Gap of an XYZ ferromagnet at its factorizing field on the stack of kagome layers

Spins ½ sit on the stack of kagome layers (each site has 4 in-plane bonds and 2 interlayer bonds). H sums a term h over the bonds: P + 2Q on in-plane bonds and (1/2)P + Q on interlayer bonds, where P projects on |↑↑⟩ − 2|↓↓⟩ and Q on the singlet. Bound the least nonzero level Δ in the limit of large tori.

All bounds are rounded outwards (lower ones down, upper ones up). The percentage width comes from the printed bounds.

In Pauli matrices, h = 3/4 − (7/10)XX′ − (3/10)YY′ − (1/4)ZZ′ − (3/20)(Z + Z′) on in-plane bonds and h = 3/8 − (7/20)XX′ − (3/20)YY′ − (1/8)ZZ′ − (3/40)(Z + Z′) on interlayer bonds. The two uniform products of |↑⟩ ± (√2/2)|↓⟩ have zero energy, and overlap by 1/3 per site.

Upper bounds. Call one ground state's spin 0 and the orthogonal spin 1. Then h on in-plane bonds gives 01 the energy 7/5 and 11 the energy 1/5, with amplitude −3/5 for 01 ↔ 10 and −√2/5 for 01 ↔ 11; h on interlayer bonds gives 01 the energy 7/10 and 11 the energy 1/10, with amplitude −3/10 for 01 ↔ 10 and −√2/10 for 01 ↔ 11. Waves of a few flips become orthogonal to both ground states on large tori. One flip spread evenly over all sites costs 4 × 4/5 + 2 × 2/5 = 4. The normalized uniform waves of one flip, two on in-plane bonds and two on interlayer bonds have the matrix [[4,−4/5,−√2/5], [−4/5,51/5,0], [−√2/5,0,127/10]], whose lowest level gives Δ ≤ 3.89. Bloch waves of all configurations within 1, 2 moves of one flip (12, 80 per cell, 0.06 s) give 3.89, 3.88, and 97.7% of the best one's weight is on single flips. Allowing up to 4 moves gains nothing in the first 3 digits.

Lower bounds come from H² ≥ γH. In H², products of disjoint bonds are ≥ 0, and adjacent ones obey {h,h′} ≥ −c(h + h′), with c set by the worse parity sector of three spins:
in-plane then in-plane, on ↓↑↑, ↑↓↑, ↑↑↓, ↓↓↓: h + h′ = [[6,−5,0,−2], [−5,10,−5,0], [0,−5,6,−2], [−2,0,−2,8]]/5, {h,h′} = [[10,−30,29,−18], [−30,50,−30,20], [29,−30,10,−18], [−18,20,−18,32]]/25, c = 19/30
in-plane then interlayer, on ↓↑↑, ↑↓↑, ↑↑↓, ↓↓↓: h + h′ = [[11,−10,0,−2], [−10,15,−5,0], [0,−5,7,−4], [−2,0,−4,12]]/10, {h,h′} = [[10,−30,29,−18], [−30,50,−30,20], [29,−30,10,−18], [−18,20,−18,32]]/50, c = 0.4496 ≤ 0.45
interlayer then interlayer, on ↓↑↑, ↑↓↑, ↑↑↓, ↓↓↓: h + h′ = [[6,−5,0,−2], [−5,10,−5,0], [0,−5,6,−2], [−2,0,−2,8]]/10, {h,h′} = [[10,−30,29,−18], [−30,50,−30,20], [29,−30,10,−18], [−18,20,−18,32]]/100, c = 19/60
Also h ≤ h² ≤ 2h on in-plane bonds and (1/2)h ≤ h² ≤ h on interlayer bonds. So the weakest bonds, the in-plane ones, are left with γ = 1 − 6 × 19/30 − 4 × 0.45 ≈ −4.6, which proves nothing.

Knabe's argument squares the star of bonds at each site, which counts each adjacent pair once and each h² twice. The star of 6 has gap ≥ 0.64. Then the weakest bonds, the in-plane ones, are left with γ = 0.64 + 0.64 − 2 ≈ −0.72, which proves nothing.
The triangles of bonds have gap 7/5. Square each instead, correct the count of h², and pay c for the adjacent pairs left over. Then the weakest bonds, the interlayer ones, are left with γ = 1/2 − 8 × 0.45 − 2 × 19/60 ≈ −3.7, which proves nothing.

A semidefinite program instead splits H² − γH, sharing out its nearby products and each P and Q among clusters so that every cluster's operator is ≥ 0:
clusters added | shapes so far | unknown weights | Δ ≥ | seconds
three connected sites | 4 | 10 | fails (≈ −2.2) | 0.03
a site with its neighbours and all their mutual bonds | 5 | 24 | 0.490 | 0.2
loops of 3, 4 and 6 sites | 7 | 36 | 1.63 | 0.3
all connected sets of 4 | 19 | 122 | 1.67 | 0.5
all connected sets of 5 | 64 | 701 | 2.24 | 2
two loops with a common bond, up to 7 sites | 68 | 765 | 3.31 | 3
Without the products of disjoint bonds, the last row would give 0.471.

So 3.31 ≤ Δ ≤ 3.88, a width of 15% of the upper bound.